Three Coulomb attractions of strengths 1, 6 and 3 between masses 1, 2 and 12

In the 3D continuum (ħ = 1), three particles with masses 1, 2 and 12 have
H = p₁²/2 + p₂²/4 + p₃²/24 − 1/r₁₂ − 6/r₁₃ − 3/r₂₃.
E is the bottom of the spectrum at zero total momentum.

Final and intermediate bounds are rounded outwards (lower ones down, upper ones up), with their coefficients rounded in the safe direction and the minima after the result to the nearest. Gaps come from the printed bounds.

1. Pairs. If the momentum k is conjugate to a separation r, then ak² − g/r is a hydrogen atom, so at least −g²/(4a). A sum of such terms is at least the sum of their minima. If each particle splits its kinetic energy equally among its pairs, they get a = 3/8, 13/48, 7/48, and E ≥ −(1/(3/8) + 36/(13/48) + 9/(7/48))/4 = −13466/273 ≥ −49.33.

2. Pairs at zero total momentum. Each of these momenta is conjugate to its pair's separation, and is squared using p₁ + p₂ + p₃ = 0:
k₁₂ = p₁/2 − p₂/2, k₁₂² = p₁²/2 + p₂²/2 − p₃²/4
k₁₃ = 0.9p₁ − p₃/10, k₁₃² = 0.9p₁² − 0.09p₂² + p₃²/10
k₂₃ = 0.92p₂ − 0.08p₃, k₂₃² = −0.0736p₁² + 0.92p₂² + 0.08p₃²
The kinetic energy is at least 0.12k₁₂² + 0.509k₁₃² + 0.256k₂₃², term by term:
p₁²: (1/2)·0.12 + 0.9·0.509 − 0.0736·0.256 ≤ 1/2
p₂²: (1/2)·0.12 − 0.09·0.509 + 0.92·0.256 ≤ 1/4
p₃²: −(1/4)·0.12 + 0.1·0.509 + 0.08·0.256 ≤ 1/24
So E ≥ −(1/0.12 + 36/0.509 + 9/0.256)/4 ≥ −28.56.

3. Local energy. The positive ψ = exp(−2r₁₂/3 − 72r₁₃/13 − 36r₂₃/7) cancels every 1/r, and by Barta's inequality E is at least the least value of
Hψ/ψ = −1/3 − 216/13 − 54/7 − (48/13)·cos θ₁ − (12/7)·cos θ₂ − (216/91)·cos θ₃,
where θᵢ is the triangle's angle at i. With unit vectors eᵢ along the opposite sides, taken round the triangle, Σ wᵢ cos θᵢ = w₁w₂w₃(Σ 1/wᵢ² − |Σ eᵢ/wᵢ|²)/2. Dropping the square leaves ((48/13)·(216/91)/(12/7) + (48/13)·(12/7)/(216/91) + (216/91)·(12/7)/(48/13))/2 ≈ 4.4406. So E ≥ −29.11.

4. A trial state. Any state's mean energy bounds E from above. Put r₁₂ = x + y, r₁₃ = x + z, r₂₃ = y + z, with volume r₁₂r₁₃r₂₃ dx dy dz. For the weight exp(−αx − βy − γz), let Π = αβγ. In units of 1/Π³, the overlap (the integral of 1) is 2(α + β + γ)(αβ + αγ + βγ) − 4Π, and the integral of 1/r₁₂ is 2α²β² + (α + β + γ)Π. By parts, ψ = e^(−F) has ⟨p²⟩ = ⟨∇²F⟩/2. Take ψ = exp(−r₁₂/2 − 3r₁₃ − 3r₂₃).
ψ² has (α, β, γ) = (7, 7, 12), Π = 588 and overlap 2·26·217 − 4·588 = 8932. 1/r₁₂ gives 2·49² + 15288 = 20090, 1/r₁₃ gives 2·84² + 15288 = 29400 and 1/r₂₃ gives 2·84² + 15288 = 29400.
Then p₁² gives (1/2)·20090 + 3·29400 = 98245, p₂² gives (1/2)·20090 + 3·29400 = 98245 and p₃² gives 3·29400 + 3·29400 = 176400. The kinetic energy is (1/2)·98245 + (1/4)·98245 + (1/24)·176400 = 324135/4 and the net attraction is 20090 + 6·29400 + 3·29400 = 284690.
Multiplying the exponents by λ gives ⟨H⟩ ≤ 9.0723λ² − 31.873λ. At λ ≈ 1.757, E ≤ −31.873²/(4·9.0723) ≤ −27.99.

Result: −28.56 ≤ E ≤ −27.99. Relative to the trial state's total binding, 27.99, the gaps are 76.2% (equal shares), 2.0% (tuned shares) and 4.0% (local energy). A large basis gives −28.02 (uncertified), 0.54 above the lower bound and 0.03 below the upper.

Since ⟨k²⟩ ≥ ⟨1/r⟩², step 2 also shows that the true ground state has Σ a(⟨1/r⟩ − g/(2a))² ≤ 28.56 − 27.99 = 0.57. Hence
⟨1/r₁₂⟩ lies within √(0.57/0.12) of 1/(2·0.12), so between 1.98 and 6.35; the trial state has 3.95.
⟨1/r₁₃⟩ lies within √(0.57/0.509) of 6/(2·0.509), so between 4.83 and 6.96; the trial state has 5.78.
⟨1/r₂₃⟩ lies within √(0.57/0.256) of 3/(2·0.256), so between 4.36 and 7.36; the trial state has 5.78.

Second case. Three particles with masses 1, 2 and 12 have
H = p₁²/2 + p₂²/4 + p₃²/24 − 1/r₁₂ − 6/r₁₃ − 4/r₂₃.

1. Pairs. If each particle splits its kinetic energy equally among its pairs, they get a = 3/8, 13/48, 7/48, and E ≥ −(1/(3/8) + 36/(13/48) + 16/(7/48))/4 = −16742/273 ≥ −61.33.

2. Pairs at zero total momentum.
k₁₂ = 0.6p₁ − 0.4p₂, k₁₂² = 0.6p₁² + 0.4p₂² − 0.24p₃²
k₁₃ = 0.9p₁ − p₃/10, k₁₃² = 0.9p₁² − 0.09p₂² + p₃²/10
k₂₃ = 0.94p₂ − 0.06p₃, k₂₃² = −0.0564p₁² + 0.94p₂² + 0.06p₃²
The kinetic energy is at least 0.104k₁₂² + 0.503k₁₃² + 0.269k₂₃², term by term:
p₁²: 0.6·0.104 + 0.9·0.503 − 0.0564·0.269 ≤ 1/2
p₂²: 0.4·0.104 − 0.09·0.503 + 0.94·0.269 ≤ 1/4
p₃²: −0.24·0.104 + 0.1·0.503 + 0.06·0.269 ≤ 1/24
So E ≥ −(1/0.104 + 36/0.503 + 16/0.269)/4 ≥ −35.17.

3. Local energy. The positive ψ = exp(−2r₁₂/3 − 72r₁₃/13 − 48r₂₃/7) cancels every 1/r, and by Barta's inequality E is at least the least value of
Hψ/ψ = −1/3 − 216/13 − 96/7 − (48/13)·cos θ₁ − (16/7)·cos θ₂ − (288/91)·cos θ₃,
where θᵢ is the triangle's angle at i. Dropping the square leaves ((48/13)·(288/91)/(16/7) + (48/13)·(16/7)/(288/91) + (288/91)·(16/7)/(48/13))/2 ≈ 4.8691. So E ≥ −35.54.

4. A trial state. Take ψ = exp(−r₁₂/2 − 3r₁₃ − 4r₂₃).
ψ² has (α, β, γ) = (7, 9, 14), Π = 882 and overlap 2·30·287 − 4·882 = 13692. 1/r₁₂ gives 2·63² + 26460 = 34398, 1/r₁₃ gives 2·98² + 26460 = 45668 and 1/r₂₃ gives 2·126² + 26460 = 58212.
Then p₁² gives (1/2)·34398 + 3·45668 = 154203, p₂² gives (1/2)·34398 + 4·58212 = 250047 and p₃² gives 3·45668 + 4·58212 = 369852. The kinetic energy is (1/2)·154203 + (1/4)·250047 + (1/24)·369852 = 620095/4 and the net attraction is 34398 + 6·45668 + 4·58212 = 541254.
Multiplying the exponents by λ gives ⟨H⟩ ≤ 11.323λ² − 39.530λ. At λ ≈ 1.746, E ≤ −39.530²/(4·11.323) ≤ −34.50.

Result: −35.17 ≤ E ≤ −34.50. Relative to the trial state's total binding, 34.50, the gaps are 77.8% (equal shares), 1.9% (tuned shares) and 3.0% (local energy). A large basis gives −34.53 (uncertified).

In the trial state at λ = 1.746, ⟨p₁²⟩ ≈ 34.333, ⟨p₂²⟩ ≈ 55.673 and ⟨p₃²⟩ ≈ 82.347. The pair terms of step 2 then average:
12: 0.104·23.106 − 4.3864 ≈ −1.98, against the minimum −2.40
13: 0.503·34.124 − 6·5.8236 ≈ −17.78, against the minimum −17.89
23: 0.269·55.337 − 4·7.4232 ≈ −14.81, against the minimum −14.87

Third case. Three particles with masses 1, 2 and 12 have
H = p₁²/2 + p₂²/4 + p₃²/24 − 2/r₁₂ − 3/r₁₃ − 1/r₂₃.

1. Pairs. If each particle splits its kinetic energy equally among its pairs, they get a = 3/8, 13/48, 7/48, and E ≥ −(4/(3/8) + 9/(13/48) + 1/(7/48))/4 = −3464/273 ≥ −12.689.

2. Pairs at zero total momentum.
k₁₂ = 0.47p₁ − 0.53p₂, k₁₂² = 0.47p₁² + 0.53p₂² − 0.2491p₃²
k₁₃ = 3p₁/4 − p₃/4, k₁₃² = 3p₁²/4 − 3p₂²/16 + p₃²/4
k₂₃ = 0.8p₂ − p₃/5, k₂₃² = −0.16p₁² + 0.8p₂² + p₃²/5
The kinetic energy is at least 0.403k₁₂² + 0.446k₁₃² + 0.15k₂₃², term by term:
p₁²: 0.47·0.403 + (3/4)·0.446 − 0.16·0.15 ≤ 1/2
p₂²: 0.53·0.403 − (3/16)·0.446 + 0.8·0.15 ≤ 1/4
p₃²: −0.2491·0.403 + (1/4)·0.446 + 0.2·0.15 ≤ 1/24
So E ≥ −(4/0.403 + 9/0.446 + 1/0.15)/4 ≥ −9.193.

3. Local energy. The positive ψ = exp(−4r₁₂/3 − 36r₁₃/13 − 12r₂₃/7) cancels every 1/r, and by Barta's inequality E is at least the least value of
Hψ/ψ = −4/3 − 54/13 − 6/7 − (48/13)·cos θ₁ − (8/7)·cos θ₂ − (36/91)·cos θ₃,
where θᵢ is the triangle's angle at i. With unit vectors eᵢ along the opposite sides, taken round the triangle, Σ wᵢ cos θᵢ = w₁w₂w₃(Σ 1/wᵢ² − |Σ eᵢ/wᵢ|²)/2. Here that vector's length is at least 91/36 − 13/48 − 7/8 ≥ 0, so the cosine terms are largest on a line with particle 3 in the middle, where they give 48/13 + 8/7 − 36/91 = 404/91. So E ≥ −10.784.

4. A trial state. Take ψ = exp(−r₁₂ − 3r₁₃ − 5r₂₃/2).
ψ² has (α, β, γ) = (8, 7, 11), Π = 616 and overlap 2·26·221 − 4·616 = 9028. 1/r₁₂ gives 2·56² + 16016 = 22288, 1/r₁₃ gives 2·88² + 16016 = 31504 and 1/r₂₃ gives 2·77² + 16016 = 27874.
Then p₁² gives 22288 + 3·31504 = 116800, p₂² gives 22288 + (5/2)·27874 = 91973 and p₃² gives 3·31504 + (5/2)·27874 = 164197. The kinetic energy is (1/2)·116800 + (1/4)·91973 + (1/24)·164197 = 2117635/24 and the net attraction is 2·22288 + 3·31504 + 27874 = 166962.
Multiplying the exponents by λ gives ⟨H⟩ ≤ 9.7735λ² − 18.493λ. At λ ≈ 0.9461, E ≤ −18.493²/(4·9.7735) ≤ −8.747.

Result: −9.193 ≤ E ≤ −8.747. Relative to the trial state's total binding, 8.747, the gaps are 45.1% (equal shares), 5.1% (tuned shares) and 23.3% (local energy). A large basis gives −8.797 (uncertified).

Since ⟨k²⟩ ≥ ⟨1/r⟩², step 2 also shows that the true ground state has Σ a(⟨1/r⟩ − g/(2a))² ≤ 9.193 − 8.747 = 0.446. Hence
⟨1/r₁₂⟩ lies within √(0.446/0.403) of 2/(2·0.403), so between 1.42 and 3.54; the trial state has 2.34.
⟨1/r₁₃⟩ lies within √(0.446/0.446) of 3/(2·0.446), so between 2.36 and 4.37; the trial state has 3.30.
⟨1/r₂₃⟩ lies within √(0.446/0.15) of 1/(2·0.15), so between 1.60 and 5.06; the trial state has 2.92.